Boundary terms in a cluster bound for the Hubbard model on the hyperhoneycomb lattice at n = 1

Spin-½ electrons move on an infinite three-dimensional lattice with sites A, B, C and D in each cell. Each cell's bonds, with the far end's cell offset in brackets, are of two types:
  α (zigzag chains): A–B, C–D, B–A(1,0,0), D–C(0,1,0), with t = 1
  β (between chains): B–C, D–A(0,0,1), with t = 0.5
Each site has three bonds.

  H = −Σ_bonds t T_ij + Σ_sites (U/2) q_i²,

with T_ij = Σ_σ (c†_iσ c_jσ + h.c.) and q_i = n_i − 1. Here U = 4. There is n = 1 electron per site, and e is the ground-state energy per site.

Take the cluster A000 B000 C000 D000 C010 A100, with sites numbered 1 to 6 in that order. Sites are named by position, so B100 is site B of cell (1,0,0). Which equalities between the means of equivalent operators raise its lower bound on e most, once the weights of H's own terms are optimized?

Bounds are rounded outwards (lower ones down, upper ones up), and a tiny safety margin can shift even round values. Gaps and percentages come from the printed numbers.

Averaging a ground state over the lattice's symmetries keeps its energy and gives equivalent terms equal means. All sites are equivalent. So if a cluster operator h has the same total coefficient, for each type of term, as one cell of H, then 4e = ⟨h⟩, which is at least the lowest level λ of h over all sectors of particle number and Sᶻ. Particle–hole symmetry makes a chemical potential unnecessary. A cluster's means refer to the lowest state of h, or to a mixture if there are several. The cluster has the bonds α 12 26 34 45, β 23. Equal weights give
  h = −(T_12 + T_23 + T_26 + T_34 + T_45) + (4/3)(q_1² + q_2² + q_3² + q_4² + q_5² + q_6²),
and e ≥ −0.8982. The largest sector has 400 states. Some of the means that should agree are (uncertified)
  q_1² 0.159, q_2² 0.328, q_3² 0.246, q_4² 0.290, q_5² 0.198;
  T_12 1.077, T_34 1.054, T_45 1.336.
The optimized weights round to
  h = −3.84(T_12 + T_26)/2 − 0.1 T_34 − 0.06 T_45 − T_23 + 0.94(q_1² + q_6²)/2 + 6.76 q_2² + 0.11 q_3² + 0.21 q_4² − 0.02 q_5².
With 0, 1, 2, … electrons the lowest levels are about 8.00, 0.12, −2.47, −2.76, −3.04, −3.180, −3.175, −3.180, −3.04, −2.76, −2.47, 0.12, 8.00. The proved minimum gives e ≥ −3.1797/4 ≥ −0.7950. A separate certificate, not shown, has less rounded coefficients, and its own minimum over all particle numbers gives −0.7940.

Upper bounds come from trial states. Uncorrelated sites, filled at random so as to minimize just the on-site terms, have energy 0. A Hartree–Fock state (local spins up to 0.38, hardly any net spin) gives e ≤ −0.5177. Separate rods holding 7/9 of the bonds, in matrix-product states of bond dimension 120, give e ≤ −0.5353. A gap is the distance from a lower bound to −0.5353, relative to the energy 0.5353 gained over the uncorrelated sites.

If operators F and G are equivalent in the lattice, a multiple of F − G may be added to h, and the best one forces ⟨F⟩ = ⟨G⟩. Below, operators are averaged over the permutations generated by (1 6). We write S_i for the spin at i, X_ij = Σ_σ (c†_iσ c_jσ + h.c.)(n_i,−σ − ½), S_ij = ½ c†_i σ c_j + h.c. (σ being the Pauli matrices) and R_kij = c†_k↑ c†_k↓ (c_i↓ c_j↑ + c_j↓ c_i↑) + h.c. For the five types of operator whose means disagree most, among simple ones on up to three orbitals, imposing just the most violated relation gives
  S_3·S_24 − S_2·S_13, with mean 0.118: e ≥ −0.7848;
  S_4·S_35 − S_2·S_16, with mean 0.095: e ≥ −0.7916;
  S_1·S_3 − S_2·S_4, with mean 0.094: e ≥ −0.7897;
  X_31 − X_24, with mean 0.092: e ≥ −0.7840;
  S_4·S_13 − S_1·S_24, with mean 0.079: e ≥ −0.7901.
Each step below makes such trials and keeps the best, reoptimizing all coefficients. An arrow is a translation, and ~ another symmetry.
step | F | G | their sites | ⟨F⟩, ⟨G⟩ before | both after | lower bound | its rise as a share of the starting gap
1 | X_31 | X_24 | C000 A000 ~ B000 D000 | 0.099, 0.007 | 0.035 | −0.7840 | 3.9%
2 | S_1·S_3 | S_2·S_4 | A000 C000 ~ B000 D000 | 0.108, 0.023 | 0.029 | −0.7814 | 1.0%
3 | S_3·S_24 | S_2·S_13 | C000 B000 D000 ~ B000 A000 C000 | −0.153, −0.180 | −0.175 | −0.7805 | 0.3%
4 | q_3² T_45 | q_1² T_26 | C000 D000 C010 ~ A000 B000 A100 | 0.262, 0.226 | 0.227 | −0.7803 | 0.1%
5 | X_16 | X_35 | A000 A100 ~ C000 C010 | 0.130, 0.087 | 0.129 | −0.7799 | 0.2%
6 | S_1·S_6 | S_3·S_5 | A000 A100 ~ C000 C010 | 0.156, 0.140 | 0.148 | −0.7783 | 0.6%
7 | X_13 | X_42 | A000 C000 ~ D000 B000 | −0.007, −0.032 | −0.021 | −0.7776 | 0.3%
8 | S_3·S_4 | S_4·S_5 | C000 D000 ~ D000 C010 | −0.288, −0.321 | −0.304 | −0.7771 | 0.2%
9 | R_435 | R_216 | D000 C000 C010 ~ B000 A000 A100 | 0.232, 0.221 | 0.223 | −0.7766 | 0.2%
10 | q_2 T_13 | q_3 T_24 | B000 A000 C000 ~ C000 B000 D000 | −0.103, −0.115 | −0.103 | −0.7763 | 0.1%
11 | R_324 | R_213 | C000 B000 D000 ~ B000 A000 C000 | 0.110, 0.103 | 0.103 | −0.7761 | 0.1%
12 | q_3² T_45 | q_5² T_34 | C000 D000 C010 ~ C010 C000 D000 | 0.244, 0.236 | 0.244 | −0.7761 | 0%

At step 6 the largest mismatch, 0.044 between X_16 and X_53, would have gained 0.0007, against 0.0016 for the one kept.

Optimizing the weights of H's terms imposes 6 relations and gives −0.7940. Whole families, with P_ij = c†_i↑ c†_i↓ c_j↓ c_j↑ + h.c. and Y_ij = Σ_σ (c†_iσ c_jσ + h.c.)(n_i,−σ − n_j,−σ)², add to that:
family | more relations | lower bound | share of that gap closed
+ q_k² S_i·S_j | 9 | −0.7809 | 5.1%
+ X_ij | 4 | −0.7823 | 4.5%
+ S_k·S_ij | 3 | −0.7841 | 3.8%
+ S_i·S_j | 4 | −0.7856 | 3.2%
+ q_k² T_ij | 6 | −0.7861 | 3.1%
+ P_ij | 4 | −0.7868 | 2.8%
+ R_kij | 3 | −0.7877 | 2.4%
+ q_i q_j | 4 | −0.7886 | 2.1%
+ q_k T_ij | 3 | −0.7886 | 2.1%
+ q_i² q_j² | 4 | −0.7899 | 1.6%
+ Y_ij | 2 | −0.7907 | 1.3%
+ the families on up to two orbitals together | 22 | −0.7777 | 6.3%
+ the families on up to three orbitals together | 46 | −0.7746 | 7.5%
The first eight families' largest mismatches at the optimized weights are q_2² S_1·S_3 0.017 against q_3² S_2·S_4 −0.024; X_31 0.099 against X_24 0.007; S_3·S_24 −0.119 against S_2·S_13 −0.237; S_1·S_3 0.110 against S_2·S_4 0.016; q_2² T_14 −0.066 against q_3² T_14 −0.119; P_35 −0.052 against P_16 −0.102; R_324 0.159 against R_213 0.110; q_3 q_5 −0.052 against q_1 q_6 −0.102.
The last row took 5 s from a warm start, and the twelve chosen relations reach 92% of its gain over their starting point.

The gap 0.2393 of the best bound splits among the terms of H by the difference of their uncertified means:
term | coefficient per site | mean in the bound | in the best trial state | part of the gap
q_i² | 2 | 0.24759 | 0.18352 | −0.1281
T_ij on α bonds | −1 | 1.15779 | 0.86799 | 0.2898
T_ij on β bonds | −0.25 | 0.44762 | 0.13762 | 0.0775
These approximate parts add up to 0.2392.

Result: −0.7746 ≤ e ≤ −0.5353, a gap of 45%. The lower bound comes from adding the families on up to three orbitals together, by a separate certificate that is not shown. The best mean-field energy found, −0.5177, is too high by 0.0176 to 0.2569.